The transverse-field Ising model on a square prism, at Γ = 3

With Pauli matrices on 8 sites, H = C − Γ Σ Xᵢ and C = Σ J ZᵢZⱼ over 12 bonds:
J = 2 on 3–7, 4–8
J = 1 on 1–5, 2–6
J = −1 on 1–2, 1–4, 2–3, 3–4, 5–6, 5–8, 6–7, 7–8
Bound the lowest energy E₀.

Bounds are rounded outwards (lower ones down, upper ones up), and the values g(b) are rounded down before they are summed. Errors come from the printed bounds.

C is least, −14, in 2 configurations, such as {1,2,3,4} down. So −14 − 8×3 = −38 ≤ E₀ ≤ −24, the energy with every X = 1. Give each site half of its bonds' energy, of size at most ½Σ|J|. Xᵢ anticommutes with that, so E₀ ≥ −4×√(3² + 1.5²) − 4×√(3² + 2²) ≥ −27.839.

No off-diagonal element is positive, so E₀ ≥ min Hψ/ψ over configurations, for any ψ > 0 (Barta). Take ψ = r^(C/2) with r = 0.854. If flipping site i raises C by 2bᵢ, then Hψ/ψ = Σ g(bᵢ) with g(b) = −b/2 − 3×0.854ᵇ, which is at least −3.596 at b = 4, −3.369 at 3, −3.188 at 2, −3.062 at 1, −3 at 0, −3.013 at −1, −3.114 at −2, −3.317 at −3, −3.641 at −4. The worst configuration at each value of C:
C | configurations | down spins of the worst | Hψ/ψ
−14 | 2 | {1,2,3,4} | 4g(4) + 4g(3) ≥ −27.86
−8 | 8 | {1,3,4} | 3g(4) + g(3) + g(2) + 2g(1) + g(−3) ≥ −26.786
−6 | 24 | {1,2,3} | g(4) + 3g(3) + g(2) + g(1) + g(0) + g(−4) ≥ −26.594
−4 | 24 | {2,3} | g(4) + g(3) + g(2) + 2g(1) + g(0) + g(−1) + g(−2) ≥ −25.404
−2 | 38 | {1,3,4,5} | 2g(4) + 2g(2) + 2g(−1) + 2g(−3) ≥ −26.228
0 | 64 | {1,2,3,5} | g(4) + g(3) + g(2) + g(1) + g(−1) + g(−2) + g(−3) + g(−4) ≥ −26.3
2 | 38 | {1,2,3,7} | 2g(3) + 2g(1) + 2g(−2) + 2g(−4) ≥ −26.372
4 | 24 | {1,3,5,6} | g(2) + g(1) + g(0) + 2g(−1) + g(−2) + g(−3) + g(−4) ≥ −25.348
6 | 24 | {1,3,5} | g(4) + g(0) + g(−1) + g(−2) + 3g(−3) + g(−4) ≥ −26.315
8 | 8 | {1,3,7} | g(3) + 2g(−1) + g(−2) + g(−3) + 3g(−4) ≥ −26.749
14 | 2 | {1,3,5,7} | 4g(−3) + 4g(−4) ≥ −27.832
So Barta's bound is E₀ ≥ −27.86.

The eigenvector certifies −25.70947 ≤ E₀ ≤ −25.70946. It has mean X ≈ 0.91, and weight ≈ 0.11 on the 2 minima of C. Optimized Barta and Rayleigh bounds, with sizes counted after symmetry, and errors from that upper end relative to the 1.70946 that it gains below −24:
  log ψ ∝ C (1 parameter): −27.850 (125%) and −25.627 (4.8%)
  a weight per bond (5 parameters): −27.786 (121%) and −25.632 (4.5%)
  + ZᵢZⱼ at distance 2 (9 parameters): −26.234 (31%) and −25.7036 (0.34%)
  + all ZᵢZⱼ (10 parameters): −25.897 (11%) and −25.7080 (0.085%)
  + any function of each bᵢ (12 parameters): −25.806 (5.6%) and −25.70885 (0.036%)
Minimizing ⟨H⟩ subject only to ⟨O†O⟩ ≥ 0 needs no enumeration. It gives −25.829 (7.0%; 32 moments) with O spanned by 1 and single Paulis, −25.829 (7.0%; 63 moments) with bond ZZ too and −25.7153 (0.34%; 341 moments, 0.1 s) with all bond strings.

The two simple lower bounds at other fields, each retuned:
Γ | anticommutation ≥ | r | Barta ≥ | E₀ ≤
0.25 | −14.15 | 0.48 | −14.17 | −14.07
1 | −16.16 | 0.688 | −16.20 | −15.18
10 | −81.24 | 0.9515 | −81.25 | −80.45